The magnetization curve of the spin-(½, 1, ½) Heisenberg isosceles triangular tube

Each cell n ∈ ℤ has spins aₙ, bₙ and cₙ of lengths ½, 1 and ½ (ħ = 1), and

H = H₀ − h Sᶻ_total, with H₀ = Σₙ [aₙ·aₙ₊₁ + bₙ·bₙ₊₁ + cₙ·cₙ₊₁ + 1.5 (aₙ·bₙ + bₙ·cₙ) + 0.75 aₙ·cₙ].

Bound M, the ground state's Sᶻ per cell, for h ≥ 0.

Bounds on energies, M and h are rounded outwards (lower ones down, upper ones up). Widths come from the printed bounds.

Let e(h) be the ground-state energy per cell. At h = 4, the translates of

K = a₂·a₃ + b₁·b₂ + c₁·c₂ + 1.5 a₂·b₂ + 0.25 b₁·c₁ + 1.25 b₂·c₂ + 0.75 a₂·c₂ − 3.25 aᶻ₂ − 0.75 aᶻ₃ − 1.25 bᶻ₁ − 2.75 bᶻ₂ − 1.25 cᶻ₁ − 2.75 cᶻ₂

add up to H. The lowest sectors of K begin at −5.313 for total Sᶻ = 0 (36 states), −6.007 for 1 (30), −6.2481 for 2 (17) and −6.061 for 3 (6). So e(4) ≥ −6.249.

Below, L ≤ e comes in the same way from clusters of up to ten spins, with optimized weights. These are separate certificates, which are not printed, and L(4) = −5.993 improves on the bound from K. A matrix-product state with ⟨H₀⟩ ≤ ε and magnetization m (both rounded safely) gives e ≤ U = ε − hm, rounded up. Reversing all spins shows that M ≥ 0 for h > 0. A ground state at h is a trial state at h′, so (h′ − h)M ≤ U(h) − L(h′), and the best h′ on each side gives the last column. A cluster certificate proves M = 2 for h > 6.303.

h | ε | m | U | L | proved M
0 | −3.786 | 0 | −3.786 | −3.947 | within ±0.25
0.5 | −3.7609 | 0.0638 | −3.7928 | −3.965 | 0 to 0.37
1 | −3.6536 | 0.2068 | −3.8604 | −4.029 | 0 to 0.51
1.5 | −3.4663 | 0.3564 | −4.0009 | −4.161 | 0.03 to 0.66
2 | −3.1938 | 0.512 | −4.2178 | −4.367 | 0.18 to 0.80
2.5 | −2.8357 | 0.6711 | −4.5134 | −4.656 | 0.35 to 0.96
3 | −2.3886 | 0.8336 | −4.8894 | −5.017 | 0.52 to 1.11
3.5 | −1.8556 | 0.9977 | −5.3475 | −5.473 | 0.69 to 1.27
4 | −1.2414 | 1.1614 | −5.887 | −5.993 | 0.87 to 1.41
4.5 | −0.5497 | 1.3242 | −6.5086 | −6.616 | 1.03 to 1.57
5 | 0.2118 | 1.4845 | −7.2107 | −7.294 | 1.21 to 1.70
5.5 | 1.0279 | 1.64 | −7.9921 | −8.072 | 1.39 to 1.83
6 | 1.9547 | 1.801 | −8.8513 | −8.91 | 1.55 to 1.93
6.5 | 3.1875 | 2 | −9.8125 | −9.8125 | 2

The trial magnetization rises at every step of this grid until it saturates.

At h = 3, the rows 2 and 4 give (−4.367 + 4.8894)/1 ≤ M ≤ (−4.8894 + 5.993)/1. That interval depends on the cluster (a run of sites in the order a₁, b₁, c₁, a₂, …) as follows.

best of up to three clusters of each length, by the sum of both L | L(2) | L(4) | M(3) | width, as a part of saturation | time
a₁…c₂ | −4.732 | −6.227 | 0.15 to 1.34 | 60% | 0.06 s
b₁…b₃ | −4.56 | −6.051 | 0.32 to 1.17 | 43% | 0.2 s
a₁…b₃ | −4.46 | −6.019 | 0.42 to 1.13 | 36% | 0.8 s
a₁…c₃ | −4.369 | −5.993 | 0.52 to 1.11 | 30% | 1 s
first table (up to 10 spins) | −4.367 | −5.993 | 0.52 to 1.11 | 30% | 4 s

The rounded table can't prove an exactly flat plateau, but it limits how wide one can be. A state of magnetization M has ⟨H₀⟩ ≥ L + hM for every row of the first table. To be a ground state it must lie at or below every trial energy, which is possible only between the fields listed here for chosen values of M.

M | ⟨H₀⟩ ≥ | lowest h | highest h
0 | −3.947 | 0 | (−3.4663 + 3.947)/0.3564 ≤ 1.35
1 | −1.973 | (−1.973 + 2.8357)/(1 − 0.6711) ≥ 2.62 | (−0.5497 + 1.973)/(1.3242 − 1) ≤ 4.40